# Bounds from the two-particle reduced Hamiltonian: 4 electrons in 4 orbitals of the molecule O=C=NS

The molecule CHNOS (SMILES O=C=NS). It lies in the xy plane. Bond lengths in Å: O–C 1.16; C–N 1.20. We keep 4 electrons in 4 localized RHF/cc-pVDZ orbitals, and freeze the other 34. Filled in the mean field: 1 = π(O–C), 2 = πz(C–N). Empty: 3 = πz*(O–C–N), 4 = π*(O–C–N).

H = Σ h_pq E_pq + ½ Σ (pq|rs) (E_pq E_rs − δ_qr E_ps), where E_pq = a†_p↑ a_q↑ + a†_p↓ a_q↓. It is defined by these rounded integrals, in units of 10 millihartree, with h_pq = h_qp and (pq|rs) = (qp|rs) = (rs|pq). Any others are zero.
h11 = −181, h22 = −167, h33 = −136, h44 = −137, h14 = 1, h23 = 6
(11|11) = 66, (11|22) = 28, (11|33) = 43, (11|44) = 48, (22|22) = 58, (22|33) = 47, (22|44) = 42, (33|33) = 53, (33|44) = 49, (44|44) = 54
(13|13) = 1, (14|14) = 11, (23|23) = 11, (24|24) = 1, (34|34) = 2
(11|14) = 12, (11|23) = −7, (22|14) = −6, (22|23) = 8, (33|14) = −3, (33|23) = −3, (44|14) = −3, (44|23) = −4
(24|34) = −1

Proved bounds are rounded outwards, and the gaps between them come from the printed numbers. Means, estimates and other approximate numbers below are rounded one at a time, so a list of them can miss its exact total in the last digit, and one that shows as zero may just be small. The bounds and gains that are used to compare choices come from unrounded coefficients, so a proof with rounded ones can differ from them. Choices that are combined are tuned again together, so their gains do not simply add.

The aim is to bound the lowest energy E of 4 electrons from below, with a proof that diagonalizes only a two-particle matrix.

## A trial state

H is small enough to diagonalize numerically, so we use the ground state and its energy to choose a short trial state, allowing up to nine configurations and 36 determinants in all. For an upper bound, mix these configurations, where |↑20↓⟩ means a†_1↑ a†_2↑ a†_2↓ a†_4↓ acting on the vacuum, and so on:
φ1 = |2200⟩
φ2 = |2020⟩
φ3 = |0202⟩
φ4 = |↑20↓⟩ − |↓20↑⟩
The determinant |2200⟩ has the energy −2·181 − 2·167 + 66 + 58 + 4·28 = −460. By the Slater–Condon rules, the lower triangle of ⟨φi|H + 460|φj⟩ is
φ1: 0
φ2: 11, 115
φ3: 11, 0, 130
φ4: 2, 0, −28, 128
Take ψ = 20 φ1 − 2 φ2 − 2 φ3 − φ4. Then ⟨ψ|H + 460|ψ⟩ = −844 and ⟨ψ|ψ⟩ = 410, so E ≤ −460 − 844/410 ≤ −462.05.

## Putting every pair in the lowest pair state

Each of N particles belongs to N − 1 pairs, so H is the sum over all pairs of M/(N − 1), where M = h(1) + h(2) + (N − 1) v(1, 2) is Coleman's reduced Hamiltonian for two particles, and v is the repulsion. If M's lowest eigenvalue is m, then M − m is a sum of projectors on pair states, each of which contributes the square of an operator that removes a pair. There are N(N − 1)/2 pairs, so E ≥ N m/2.

Write s12 for the singlet pair state of orbitals 1 and 2, t12 for their triplets, and so on. The diagonal of M is 2 h_pp + (N − 1)(pp|pp) for s_pp, and h_pp + h_qq + (N − 1)((pp|qq) ± (pq|pq)) for s_pq and t_pq. All eigenvalues below include the off-diagonal elements too, and were bounded in exact arithmetic.

With N = 4 electrons, the diagonal is
s11 −164, s12 −264, s13 −185, s14 −141, s22 −160, s23 −129, s24 −175, s33 −113, s34 −120, s44 −112
t12 −264, t13 −191, t14 −207, t23 −195, t24 −181, t34 −132
Its lowest singlet and triplet eigenvalues are at least −269.77 and −270.12, so E ≥ −2·270.12 = −540.24.

The same can be done with the 4 holes. The completely filled state has the energy −35. Holes repel each other as electrons do, and their one-particle matrix is minus the Fock matrix of that state, h′_pq = −h_pq − Σ_r (2 (pq|rr) − (pr|rq)):
h′11 = −111, h′22 = −113, h′33 = −181, h′44 = −181, h′14 = 8, h′23 = 10

With N = 4 holes, the diagonal is
s11 −24, s12 −140, s13 −160, s14 −115, s22 −52, s23 −120, s24 −165, s33 −203, s34 −209, s44 −200
t12 −140, t13 −166, t14 −181, t23 −186, t24 −171, t34 −221
Its lowest singlet and triplet eigenvalues are at least −213.74 and −221.04, so E ≥ −35 − 2·221.04 = −477.08.

Holes do better, so go on with holes. The bound is still about 15.0 below the upper bound.

## Limits on how the pairs can be distributed

From now on let s12 and t12 also stand for the mean numbers of hole pairs in those states, and n1 for the mean number of holes in orbital 1. Counting pairs gives 3 n1 = 2 s11 + Σ_q (s1q + t1q), over q ≠ 1. The bound lets all 6 pairs sit in one state, which fermions can't do. None of these quantities can be negative:
- 3 − Σ s, summed over all singlet states, which is half the excess of the total spin squared over its least value.
- 1 − n_p + s_pp, 2 − n_p − n_q + 2 s_pq and 6 − 3 n_p − 3 n_q + 2 t_pq, from squaring the operators that add a pair of holes (the D condition).
- n_p − 2 s_pp, n_p + s_pq − t_pq and 3 n_p − 3 s_pq − t_pq, from squaring the operators that flip a spin in p, or move a particle from p to q without or with a spin matrix (the G condition).
Subtracting any positive multiples of them from H only lowers it, and changes only the diagonal of M and a constant. Subtracting x s_pq or x t_pq lowers that element by 3x, and subtracting x n_p lowers each element by x for each of its particles in p.

Optimizing all 45 quantities together shows that they could raise the bound to about −466.91 (computed, not proved), and we look for a short proof that comes close to that. We add a few quantities at a time, and stop when the rest would close little of the gap to the upper bound.

## Round 1

The bound so far would be reached by about these numbers of pairs, after sharing out any under 0.1 among the rest:
t34 = 6
They imply n ≈ (0.00, 0.00, 2.00, 2.00), against (0.02, 0.02, 1.98, 1.98) in ψ. By itself a quantity can help only if it is negative for these numbers, and it can be used most heavily if it is nearly zero in ψ. Each table has a selection of the quantities not yet subtracted. Of those that are clearly negative, it has up to seven that are most negative compared with their effect on M, and any with Σ s. Of those that are clearly positive, it has the one that is smallest in ψ. The last column is what each quantity would add alone, with the best multiples (computed, not proved).

| quantity | for these numbers | in ψ | gain |
| --- | --- | --- | --- |
| 3 − Σ s | 3.00 | 0.00 | 0.0 |
| 1 − n3 + s33 | −1.00 | 0.01 | 4.3 |
| 1 − n4 + s44 | −1.00 | 0.01 | 5.0 |
| 2 − n3 − n4 + 2 s34 | −2.00 | 0.00 | 3.8 |
| n3 + s34 − t34 | −4.00 | 0.02 | 7.7 |
| n4 + s34 − t34 | −4.00 | 0.02 | 7.7 |

Optimizing these together, and leaving out those that add little, leads us to subtract
12.4(3 − Σ s) + 14(1 − n3 + s33) + 8.1(n4 + s34 − t34)

This leaves the constant 51.2 to pay, and the diagonal of M becomes
s11 13.2, s12 −102.8, s13 −108.8, s14 −85.9, s22 −14.8, s23 −68.8, s24 −135.9, s33 −179.8, s34 −190.2, s44 −179
t12 −140, t13 −152, t14 −189.1, t23 −172, t24 −179.1, t34 −190.8
Its lowest singlet and triplet eigenvalues are at least −190.85 and −190.92, so E ≥ −35 − 2·190.92 − 51.2 = −468.04.

## Round 2

The bound so far would be reached by about these numbers of pairs, after sharing out any under 0.1 among the rest:
s33 = 1, s34 = 1.03, s44 = 0.94, t34 = 3.03
They imply n ≈ (0.00, 0.00, 2.02, 1.98).

| quantity | for these numbers | in ψ | gain |
| --- | --- | --- | --- |
| 6 − 3 n1 − 3 n3 + 2 t13 | −0.06 | 0.06 | 0.0 |
| 6 − 3 n1 − 3 n4 + 2 t14 | 0.06 | 0.00 | 0.0 |
| 6 − 3 n2 − 3 n3 + 2 t23 | −0.06 | 0.00 | 0.0 |
| 3 n3 − 3 s34 − t34 | −0.06 | 0.07 | 0.2 |
| 3 n4 − 3 s34 − t34 | −0.18 | 0.06 | 0.0 |

Optimizing these together with the ones subtracted earlier would add only about 0.18, so we stop short of what all the quantities together give.

## Where the slack is

As we saw, all the quantities together give about −466.91. They only change the diagonal of M. The full D, Q and G conditions, whose squares also mix different orbitals, would give about −462.47 with the same limit on the spin (both computed, not proved).

The lower bound is at most 5.99 below the upper bound. Evaluating each nonnegative part in ψ shows where that slack lies.

| part | slack |
| --- | --- |
| 12.4(3 − Σ s) | 0.00 |
| 14(1 − n3 + s33) | 0.14 |
| 8.1(n4 + s34 − t34) | 0.16 |
| the pairs above the lowest eigenvalue of M | 5.69 |

## Result

So −468.04 ≤ E ≤ −462.05 is proved for this Hamiltonian. The window is 5.99 wide (about 60 millihartree). Diagonalizing in floating point gives E ≈ −462.19, which isn't part of the proof.

# The same method for 7 electrons in 6 orbitals of ZnS⁻ at 1.80 Å

ZnS⁻, with its nuclei 1.80 Å apart along z. We keep 7 electrons in 6 localized ROHF/def2-TZVP orbitals of the doublet, and freeze the other 40. Filled in the mean field: 1 = sp(S), 2 = πx(Zn–S), 3 = πy(Zn–S). Half filled: 4 = sp(Zn). Empty: 5 = πx*(Zn–S), 6 = πy*(Zn–S).

H = Σ h_pq E_pq + ½ Σ (pq|rs) (E_pq E_rs − δ_qr E_ps), where E_pq = a†_p↑ a_q↑ + a†_p↓ a_q↓. It is defined by these rounded integrals, in units of 10 millihartree, with h_pq = h_qp and (pq|rs) = (qp|rs) = (rs|pq). Any others are zero.
h11 = −251, h22 = −217, h33 = −217, h44 = −119, h55 = −131, h66 = −131, h14 = −12, h25 = 32, h36 = 32
(11|11) = 53, (11|22) = 39, (11|33) = 39, (11|44) = 18, (11|55) = 24, (11|66) = 24, (22|22) = 41, (22|33) = 36, (22|44) = 19, (22|55) = 26, (22|66) = 24, (33|33) = 41, (33|44) = 19, (33|55) = 24, (33|66) = 26, (44|44) = 31, (44|55) = 25, (44|66) = 25, (55|55) = 27, (55|66) = 24, (66|66) = 27
(12|12) = 5, (13|13) = 5, (14|14) = 2, (15|15) = 2, (16|16) = 2, (23|23) = 2, (25|25) = 4, (36|36) = 4, (45|45) = 3, (46|46) = 3, (56|56) = 1
(11|14) = 6, (11|25) = −9, (11|36) = −9, (22|14) = 2, (22|25) = −7, (22|36) = −6, (33|14) = 2, (33|25) = −6, (33|36) = −7, (44|14) = −2, (44|25) = 2, (44|36) = 2, (55|14) = −1, (66|14) = −1
(12|15) = −3, (13|16) = −3, (14|25) = −2, (14|36) = −2, (15|45) = −1, (16|46) = −1, (23|26) = −1, (23|35) = −1, (23|56) = 1, (24|45) = 1, (25|36) = 3, (34|46) = 1

The aim is to bound the lowest energy E of 7 electrons from below, with a proof that diagonalizes only a two-particle matrix.

## A trial state

H is small enough to diagonalize numerically, so we use the ground state and its energy to choose a short trial state, allowing up to nine configurations and 36 determinants in all. For an upper bound, mix these configurations, where |2↑2↓↑0⟩ means a†_1↑ a†_1↓ a†_2↑ a†_3↑ a†_3↓ a†_4↓ a†_5↑ acting on the vacuum, and so on:
φ1 = |222↑00⟩
φ2 = |2↑↑↑↓↓⟩ − |2↑↓↑↓↑⟩ − |2↓↑↑↑↓⟩ + |2↓↓↑↑↑⟩
φ3 = |220↑02⟩ + |202↑20⟩
φ4 = |22↑↓0↑⟩ − |22↓↑0↑⟩ + |2↑2↓↑0⟩ − |2↓2↑↑0⟩
φ5 = |↑2↑20↓⟩ − |↑2↓20↑⟩ + |↑↑22↓0⟩ − |↑↓22↑0⟩
φ6 = |2↑0↑↓2⟩ − |2↓0↑↑2⟩ + |20↑↑2↓⟩ − |20↓↑2↑⟩
The determinant |222↑00⟩ has the energy −2·251 − 2·217 − 2·217 − 119 + 53 + 41 + 41 + 4·39 + 4·39 + 2·18 + 4·36 + 2·19 + 2·19 − 2·5 − 2·5 − 2 − 2·2 = −812. By the Slater–Condon rules, the lower triangle of ⟨φi|H + 812|φj⟩ is
φ1: 0
φ2: −12, 286
φ3: 8, −20, 138
φ4: 2, 24, −18, 100
φ5: 8, −16, 8, −8, 374
φ6: 0, 104, −46, 20, 0, 502
Take ψ = 50 φ1 + 2 φ2 − 3 φ3 − 2 φ4 − φ5 − φ6. Then ⟨ψ|H + 812|ψ⟩ = −3038 and ⟨ψ|ψ⟩ = 2558, so E ≤ −812 − 3038/2558 ≤ −813.18.

## Putting every pair in the lowest pair state

All eigenvalues below include the off-diagonal elements too, and were bounded in exact arithmetic.

With N = 7 electrons, the diagonal is
s11 −184, s12 −204, s13 −204, s14 −250, s15 −226, s16 −226, s22 −188, s23 −206, s24 −222, s25 −168, s26 −204, s33 −188, s34 −222, s35 −204, s36 −168, s44 −52, s45 −82, s46 −82, s55 −100, s56 −112, s66 −100
t12 −264, t13 −264, t14 −274, t15 −250, t16 −250, t23 −230, t24 −222, t25 −216, t26 −204, t34 −222, t35 −204, t36 −216, t45 −118, t46 −118, t56 −124
Its lowest singlet and triplet eigenvalues are at least −276.86 and −274, so E ≥ −3.5·276.86 = −969.01.

The same can be done with the 5 holes. The completely filled state has the energy −410. Holes repel each other as electrons do, and their one-particle matrix is minus the Fock matrix of that state, h′_pq = −h_pq − Σ_r (2 (pq|rr) − (pr|rq)):
h′11 = −74, h′22 = −101, h′33 = −101, h′44 = −116, h′55 = −132, h′66 = −132, h′14 = 2, h′25 = −2, h′36 = −2

With N = 5 holes, the diagonal is
s11 64, s12 1, s13 1, s14 −110, s15 −102, s16 −102, s22 −38, s23 −50, s24 −141, s25 −113, s26 −137, s33 −38, s34 −141, s35 −137, s36 −113, s44 −108, s45 −136, s46 −136, s55 −156, s56 −164, s66 −156
t12 −39, t13 −39, t14 −126, t15 −118, t16 −118, t23 −66, t24 −141, t25 −145, t26 −137, t34 −141, t35 −137, t36 −145, t45 −160, t46 −160, t56 −172
Its lowest singlet and triplet eigenvalues are at least −165.34 and −173.36, so E ≥ −410 − 2.5·173.36 = −843.4.

Holes do better, so go on with holes. The bound is still about 30.2 below the upper bound.

## Limits on how the pairs can be distributed

From now on let s12 and t12 also stand for the mean numbers of hole pairs in those states, and n1 for the mean number of holes in orbital 1. Counting pairs gives 4 n1 = 2 s11 + Σ_q (s1q + t1q), over q ≠ 1. The bound lets all 10 pairs sit in one state, which fermions can't do. None of these quantities can be negative:
- 4 − Σ s, summed over all singlet states, which is half the excess of the total spin squared over its least value.
- 1 − n_p + s_pp, 2 − n_p − n_q + 2 s_pq and 6 − 3 n_p − 3 n_q + 2 t_pq, from squaring the operators that add a pair of holes (the D condition).
- n_p − 2 s_pp, n_p + s_pq − t_pq and 3 n_p − 3 s_pq − t_pq, from squaring the operators that flip a spin in p, or move a particle from p to q without or with a spin matrix (the G condition).
Subtracting x s_pq or x t_pq lowers that element by 4x, and subtracting x n_p lowers each element by x for each of its particles in p.

Optimizing all 103 quantities together shows that they could raise the bound to about −818.86 (computed, not proved), and we look for a short proof that comes close to that.

## Round 1

The bound so far would be reached by about these numbers of pairs, after sharing out any under 0.1 among the rest:
t23 = 0.14, t56 = 9.86
They imply n ≈ (0.00, 0.04, 0.04, 0.00, 2.47, 2.47), against (0.00, 0.02, 0.02, 1.00, 1.98, 1.98) in ψ. That puts more than two holes in orbitals 5 and 6. The last column is what each quantity would add alone, with the best multiples (computed, not proved).

| quantity | for these numbers | in ψ | gain |
| --- | --- | --- | --- |
| 4 − Σ s | 4.00 | 0.00 | 0.0 |
| 1 − n5 + s55 | −1.47 | 0.00 | 6.0 |
| 1 − n6 + s66 | −1.47 | 0.00 | 6.0 |
| 2 − n5 − n6 + 2 s56 | −2.93 | 0.00 | 3.0 |
| n5 + s56 − t56 | −7.40 | 0.01 | 7.5 |
| 3 n5 − 3 s56 − t56 | −2.47 | 0.04 | 4.4 |
| n6 + s56 − t56 | −7.40 | 0.01 | 7.5 |
| 3 n6 − 3 s56 − t56 | −2.47 | 0.04 | 4.4 |

Optimizing these together, and leaving out those that add little, leads us to subtract
0.4(4 − Σ s) + 4.4(2 − n5 − n6 + 2 s56) + 1.6(3 n5 − 3 s56 − t56) + 1.6(3 n6 − 3 s56 − t56)

This leaves the constant 10.4 to pay, and the diagonal of M becomes
s11 65.6, s12 2.6, s13 2.6, s14 −108.4, s15 −100.8, s16 −100.8, s22 −36.4, s23 −48.4, s24 −139.4, s25 −111.8, s26 −135.8, s33 −36.4, s34 −139.4, s35 −135.8, s36 −111.8, s44 −106.4, s45 −134.8, s46 −134.8, s55 −155.2, s56 −160, s66 −155.2
t12 −39, t13 −39, t14 −126, t15 −118.4, t16 −118.4, t23 −66, t24 −141, t25 −145.4, t26 −137.4, t34 −141, t35 −137.4, t36 −145.4, t45 −160.4, t46 −160.4, t56 −160
Its lowest singlet and triplet eigenvalues are at least −161.53 and −161.56, so E ≥ −410 − 2.5·161.56 − 10.4 = −824.3.

## Round 2

The bound so far would be reached by about these numbers of pairs, after sharing out any under 0.1 among the rest:
s55 = 1.44, s56 = 1.11, s66 = 1.44, t45 = 1.46, t46 = 1.47, t56 = 3.08
They imply n ≈ (0.00, 0.00, 0.00, 0.73, 2.13, 2.14).

| quantity | for these numbers | in ψ | gain |
| --- | --- | --- | --- |
| 1 − n4 + s44 | 0.27 | 0.00 | 0.0 |
| n5 − 2 s55 | −0.75 | 0.01 | 0.0 |
| n6 − 2 s66 | −0.75 | 0.01 | 0.0 |
| 2 − n4 − n5 + 2 s45 | −0.87 | 0.01 | 2.2 |
| n4 + s45 − t45 | −0.73 | 0.01 | 0.0 |
| 2 − n4 − n6 + 2 s46 | −0.87 | 0.01 | 2.2 |
| n4 + s46 − t46 | −0.74 | 0.01 | 0.0 |
| 6 − 3 n5 − 3 n6 + 2 t56 | −0.64 | 0.01 | 0.3 |

Optimizing these together with the ones subtracted earlier, and leaving out those that add little, leads us to subtract, in all,
1.2(4 − Σ s) + 2.9(2 − n4 − n5 + 2 s45) + 2.9(2 − n4 − n6 + 2 s46) + 5.6(2 − n5 − n6 + 2 s56) + 2(3 n5 − 3 s56 − t56) + 2(3 n6 − 3 s56 − t56)

This leaves the constant 27.6 to pay, and the diagonal of M becomes
s11 68.8, s12 5.8, s13 5.8, s14 −99.4, s15 −94.7, s16 −94.7, s22 −33.2, s23 −45.2, s24 −130.4, s25 −105.7, s26 −129.7, s33 −33.2, s34 −130.4, s35 −129.7, s36 −105.7, s44 −91.6, s45 −146.1, s46 −146.1, s55 −146.2, s56 −151, s66 −146.2
t12 −39, t13 −39, t14 −120.2, t15 −115.5, t16 −115.5, t23 −66, t24 −135.2, t25 −142.5, t26 −134.5, t34 −135.2, t35 −134.5, t36 −142.5, t45 −151.7, t46 −151.7, t56 −151
Its lowest singlet and triplet eigenvalues are at least −152.7 and −152.81, so E ≥ −410 − 2.5·152.81 − 27.6 = −819.625.

## Where the slack is

As we saw, all the quantities together give about −818.86. They only change the diagonal of M. The full D, Q and G conditions, whose squares also mix different orbitals, would give about −813.59 with the same limit on the spin (both computed, not proved).

The lower bound is at most 6.45 below the upper bound.

| part | slack |
| --- | --- |
| 1.2(4 − Σ s) | 0.00 |
| 2.9(2 − n4 − n5 + 2 s45) | 0.03 |
| 2.9(2 − n4 − n6 + 2 s46) | 0.03 |
| 5.6(2 − n5 − n6 + 2 s56) | 0.03 |
| 2(3 n5 − 3 s56 − t56) | 0.09 |
| 2(3 n6 − 3 s56 − t56) | 0.09 |
| the pairs above the lowest eigenvalue of M | 6.17 |
| rounding of the total and of the rows above | 0.01 |

## Result

So, rounding outwards, −819.63 ≤ E ≤ −813.18 is proved for this Hamiltonian. The window is 6.45 wide (about 65 millihartree). Diagonalizing in floating point gives E ≈ −813.37, which isn't part of the proof.

# The same method for 7 electrons in 6 orbitals of ZnS⁻ at 2.40 Å

ZnS⁻, with its nuclei 2.40 Å apart along z. We keep 7 electrons in 6 localized ROHF/def2-TZVP orbitals of the doublet, and freeze the other 40. Filled in the mean field: 1 = s(S), 2 = px(S), 3 = py(S). Half filled: 4 = σ*(Zn–S). Empty: 5 = px(Zn), 6 = py(Zn).

H = Σ h_pq E_pq + ½ Σ (pq|rs) (E_pq E_rs − δ_qr E_ps), where E_pq = a†_p↑ a_q↑ + a†_p↓ a_q↓. It is defined by these rounded integrals, in units of 10 millihartree, with h_pq = h_qp and (pq|rs) = (qp|rs) = (rs|pq). Any others are zero.
h11 = −275, h22 = −217, h33 = −217, h44 = −127, h55 = −113, h66 = −113, h14 = −11, h25 = 29, h36 = 29
(11|11) = 52, (11|22) = 42, (11|33) = 42, (11|44) = 20, (11|55) = 20, (11|66) = 20, (22|22) = 41, (22|33) = 36, (22|44) = 20, (22|55) = 21, (22|66) = 20, (33|33) = 41, (33|44) = 20, (33|55) = 20, (33|66) = 21, (44|44) = 28, (44|55) = 24, (44|66) = 24, (55|55) = 27, (55|66) = 24, (66|66) = 27
(12|12) = 8, (13|13) = 8, (14|14) = 3, (15|15) = 1, (16|16) = 1, (23|23) = 2, (24|24) = 1, (25|25) = 3, (34|34) = 1, (36|36) = 3, (45|45) = 3, (46|46) = 3, (56|56) = 1
(11|14) = 5, (11|25) = −8, (11|36) = −8, (22|14) = 2, (22|25) = −6, (22|36) = −5, (33|14) = 2, (33|25) = −5, (33|36) = −6, (44|14) = −2, (44|25) = 1, (44|36) = 1, (55|14) = −2, (55|25) = 1, (55|36) = 1, (66|14) = −2, (66|25) = 1, (66|36) = 1
(12|15) = −3, (13|16) = −3, (14|25) = −1, (14|36) = −1, (15|45) = −1, (16|46) = −1, (23|26) = −1, (23|35) = −1, (25|36) = 2

The aim is to bound the lowest energy E of 7 electrons from below, with a proof that diagonalizes only a two-particle matrix.

## A trial state

H is small enough to diagonalize numerically, so we use the ground state and its energy to choose a short trial state, allowing up to nine configurations and 36 determinants in all. For an upper bound, mix these configurations, where |2↑2↑↓0⟩ means a†_1↑ a†_1↓ a†_2↑ a†_3↑ a†_3↓ a†_4↑ a†_5↓ acting on the vacuum, and so on:
φ1 = |222↑00⟩
φ2 = |22↑↑0↓⟩ − |22↓↑0↑⟩ + |2↑2↑↓0⟩ − |2↓2↑↑0⟩
φ3 = |220↑02⟩ + |202↑20⟩
The determinant |222↑00⟩ has the energy −2·275 − 2·217 − 2·217 − 127 + 52 + 41 + 41 + 4·42 + 4·42 + 2·20 + 4·36 + 2·20 + 2·20 − 2·8 − 2·8 − 3 − 2·2 − 1 − 1 = −852. By the Slater–Condon rules, the lower triangle of ⟨φi|H + 852|φj⟩ is
φ1: 0
φ2: −8, 108
φ3: 6, −36, 132
Take ψ = 50 φ1 + 3 φ2 − φ3. Then ⟨ψ|H + 852|ψ⟩ = −1680 and ⟨ψ|ψ⟩ = 2538, so E ≤ −852 − 1680/2538 ≤ −852.66.

## Putting every pair in the lowest pair state

All eigenvalues below include the off-diagonal elements too, and were bounded in exact arithmetic.

With N = 7 electrons, the diagonal is
s11 −238, s12 −192, s13 −192, s14 −264, s15 −262, s16 −262, s22 −188, s23 −206, s24 −218, s25 −186, s26 −210, s33 −188, s34 −218, s35 −210, s36 −186, s44 −86, s45 −78, s46 −78, s55 −64, s56 −76, s66 −64
t12 −288, t13 −288, t14 −300, t15 −274, t16 −274, t23 −230, t24 −230, t25 −222, t26 −210, t34 −230, t35 −210, t36 −222, t45 −114, t46 −114, t56 −88
Its lowest singlet and triplet eigenvalues are at least −304.95 and −300, so E ≥ −3.5·304.95 = −1067.325.

The same can be done with the 5 holes. The completely filled state has the energy −488. Holes repel each other as electrons do, and their one-particle matrix is minus the Fock matrix of that state, h′_pq = −h_pq − Σ_r (2 (pq|rr) − (pr|rq)):
h′11 = −44, h′22 = −88, h′33 = −88, h′44 = −106, h′55 = −124, h′66 = −124, h′14 = 6, h′25 = −6, h′36 = −6

With N = 5 holes, the diagonal is
s11 120, s12 68, s13 68, s14 −58, s15 −84, s16 −84, s22 −12, s23 −24, s24 −110, s25 −116, s26 −132, s33 −12, s34 −110, s35 −132, s36 −116, s44 −100, s45 −122, s46 −122, s55 −140, s56 −148, s66 −140
t12 4, t13 4, t14 −82, t15 −92, t16 −92, t23 −40, t24 −118, t25 −140, t26 −132, t34 −118, t35 −132, t36 −140, t45 −146, t46 −146, t56 −156
Its lowest singlet and triplet eigenvalues are at least −148.52 and −156.57, so E ≥ −488 − 2.5·156.57 = −879.425.

Holes do better, so go on with holes. The bound is still about 26.8 below the upper bound.

## Limits on how the pairs can be distributed

From now on let s12 and t12 also stand for the mean numbers of hole pairs in those states, and n1 for the mean number of holes in orbital 1. Counting pairs gives 4 n1 = 2 s11 + Σ_q (s1q + t1q), over q ≠ 1. None of these quantities can be negative:
- 4 − Σ s, summed over all singlet states, which is half the excess of the total spin squared over its least value.
- 1 − n_p + s_pp, 2 − n_p − n_q + 2 s_pq and 6 − 3 n_p − 3 n_q + 2 t_pq, from squaring the operators that add a pair of holes (the D condition).
- n_p − 2 s_pp, n_p + s_pq − t_pq and 3 n_p − 3 s_pq − t_pq, from squaring the operators that flip a spin in p, or move a particle from p to q without or with a spin matrix (the G condition).
Subtracting x s_pq or x t_pq lowers that element by 4x, and subtracting x n_p lowers each element by x for each of its particles in p.

Optimizing all 103 quantities together shows that they could raise the bound to about −855.58 (computed, not proved), and we look for a short proof that comes close to that.

## Round 1

The bound so far would be reached by about these numbers of pairs, after sharing out any under 0.1 among the rest:
t56 = 10
They imply n ≈ (0.00, 0.00, 0.00, 0.00, 2.50, 2.50), against (0.00, 0.01, 0.01, 1.00, 1.99, 1.99) in ψ. That puts more than two holes in orbitals 5 and 6. The last column is what each quantity would add alone, with the best multiples (computed, not proved).

| quantity | for these numbers | in ψ | gain |
| --- | --- | --- | --- |
| 4 − Σ s | 4.00 | 0.00 | 0.0 |
| 1 − n5 + s55 | −1.50 | 0.00 | 6.2 |
| 1 − n6 + s66 | −1.50 | 0.00 | 6.2 |
| 2 − n5 − n6 + 2 s56 | −3.00 | 0.00 | 3.0 |
| n5 + s56 − t56 | −7.50 | 0.01 | 7.5 |
| 3 n5 − 3 s56 − t56 | −2.50 | 0.02 | 4.5 |
| n6 + s56 − t56 | −7.50 | 0.01 | 7.5 |
| 3 n6 − 3 s56 − t56 | −2.50 | 0.02 | 4.5 |

Optimizing these together, and leaving out those that add little, leads us to subtract
3.7(2 − n5 − n6 + 2 s56) + 1.3(3 n5 − 3 s56 − t56) + 1.4(3 n6 − 3 s56 − t56)

This leaves the constant 7.4 to pay, and the diagonal of M becomes
s11 120, s12 68, s13 68, s14 −58, s15 −84.2, s16 −84.5, s22 −12, s23 −24, s24 −110, s25 −116.2, s26 −132.5, s33 −12, s34 −110, s35 −132.2, s36 −116.5, s44 −100, s45 −122.2, s46 −122.5, s55 −140.4, s56 −145.9, s66 −141
t12 4, t13 4, t14 −82, t15 −92.2, t16 −92.5, t23 −40, t24 −118, t25 −140.2, t26 −132.5, t34 −118, t35 −132.2, t36 −140.5, t45 −146.2, t46 −146.5, t56 −145.9
Its lowest singlet and triplet eigenvalues are at least −146.43 and −146.74, so E ≥ −488 − 2.5·146.74 − 7.4 = −862.25.

## Round 2

The bound so far would be reached by about these numbers of pairs, after sharing out any under 0.1 among the rest:
s56 = 0.71, t45 = 3.14, t46 = 3.14, t56 = 3.01
They imply n ≈ (0.00, 0.00, 0.00, 1.57, 1.72, 1.72).

| quantity | for these numbers | in ψ | gain |
| --- | --- | --- | --- |
| 4 − Σ s | 3.29 | 0.00 | 0.0 |
| 1 − n4 + s44 | −0.57 | 0.00 | 0.4 |
| 1 − n5 + s55 | −0.72 | 0.00 | 0.2 |
| 1 − n6 + s66 | −0.72 | 0.00 | 0.2 |
| n4 + s45 − t45 | −1.57 | 0.00 | 0.4 |
| n5 + s45 − t45 | −1.43 | 1.00 | 0.2 |
| n4 + s46 − t46 | −1.57 | 0.00 | 0.4 |
| n6 + s46 − t46 | −1.43 | 1.00 | 0.2 |

Optimizing these together with the ones subtracted earlier, and leaving out those that add little, leads us to subtract, in all,
1.5(4 − Σ s) + 3.3(n4 + s45 − t45) + 3.2(n4 + s46 − t46) + 5.9(2 − n5 − n6 + 2 s56) + 2.1(3 n5 − 3 s56 − t56) + 2.1(3 n6 − 3 s56 − t56)

This leaves the constant 17.8 to pay, and the diagonal of M becomes
s11 126, s12 74, s13 74, s14 −58.5, s15 −78.4, s16 −78.4, s22 −6, s23 −18, s24 −110.5, s25 −110.4, s26 −126.4, s33 −6, s34 −110.5, s35 −126.4, s36 −110.4, s44 −107, s45 −136.1, s46 −135.7, s55 −134.8, s56 −139.6, s66 −134.8
t12 4, t13 4, t14 −88.5, t15 −92.4, t16 −92.4, t23 −40, t24 −124.5, t25 −140.4, t26 −132.4, t34 −124.5, t35 −132.4, t36 −140.4, t45 −139.7, t46 −140.1, t56 −140
Its lowest singlet and triplet eigenvalues are at least −140.52 and −140.66, so E ≥ −488 − 2.5·140.66 − 17.8 = −857.45.

## Round 3

The bound so far would be reached by about these numbers of pairs, after sharing out any under 0.1 among the rest:
s44 = 0.57, s55 = 1.22, s56 = 0.98, s66 = 1.22, t25 = 0.6, t26 = 0.3, t35 = 0.31, t36 = 0.6, t45 = 0.59, t46 = 0.59, t56 = 3.02
They imply n ≈ (0.00, 0.23, 0.23, 0.58, 1.99, 1.98).

| quantity | for these numbers | in ψ | gain |
| --- | --- | --- | --- |
| 1 − n4 + s44 | 0.99 | 0.00 | 0.0 |
| n4 − 2 s44 | −0.56 | 1.00 | 0.4 |
| n5 − 2 s55 | −0.46 | 0.01 | 0.0 |
| n6 − 2 s66 | −0.46 | 0.01 | 0.0 |
| 2 − n4 − n5 + 2 s45 | −0.57 | 0.00 | 0.4 |
| 6 − 3 n4 − 3 n5 + 2 t45 | −0.52 | 0.01 | 0.3 |
| 2 − n4 − n6 + 2 s46 | −0.56 | 0.00 | 0.4 |
| 6 − 3 n4 − 3 n6 + 2 t46 | −0.51 | 0.01 | 0.3 |

Optimizing these together with the ones subtracted earlier, and leaving out those that add little, leads us to subtract, in all,
0.4(n5 − 2 s55) + 0.4(n6 − 2 s66) + 2.9(2 − n4 − n5 + 2 s45) + 2.9(2 − n4 − n6 + 2 s46) + 4.6(2 − n5 − n6 + 2 s56) + 1.8(3 n5 − 3 s56 − t56) + 1.8(3 n6 − 3 s56 − t56)

This leaves the constant 20.8 to pay, and the diagonal of M becomes
s11 120, s12 68, s13 68, s14 −52.2, s15 −82.3, s16 −82.3, s22 −12, s23 −24, s24 −104.2, s25 −114.3, s26 −130.3, s33 −12, s34 −104.2, s35 −130.3, s36 −114.3, s44 −88.4, s45 −137.7, s46 −137.7, s55 −133.4, s56 −138.2, s66 −133.4
t12 4, t13 4, t14 −76.2, t15 −90.3, t16 −90.3, t23 −40, t24 −112.2, t25 −138.3, t26 −130.3, t34 −112.2, t35 −130.3, t36 −138.3, t45 −138.5, t46 −138.5, t56 −138.2
Its lowest singlet and triplet eigenvalues are at least −138.97 and −138.87, so E ≥ −488 − 2.5·138.97 − 20.8 = −856.225.

## Where the slack is

As we saw, all the quantities together give about −855.58. They only change the diagonal of M. The full D, Q and G conditions, whose squares also mix different orbitals, would give about −852.91 with the same limit on the spin (both computed, not proved).

The lower bound is at most 3.57 below the upper bound.

| part | slack |
| --- | --- |
| 0.4(n5 − 2 s55) | 0.00 |
| 0.4(n6 − 2 s66) | 0.00 |
| 2.9(2 − n4 − n5 + 2 s45) | 0.01 |
| 2.9(2 − n4 − n6 + 2 s46) | 0.01 |
| 4.6(2 − n5 − n6 + 2 s56) | 0.00 |
| 1.8(3 n5 − 3 s56 − t56) | 0.04 |
| 1.8(3 n6 − 3 s56 − t56) | 0.04 |
| the pairs above the lowest eigenvalue of M | 3.45 |
| rounding of the total and of the rows above | 0.02 |

## Result

So, rounding outwards, −856.23 ≤ E ≤ −852.66 is proved for this Hamiltonian. The window is 3.57 wide (about 36 millihartree). Diagonalizing in floating point gives E ≈ −852.86, which isn't part of the proof.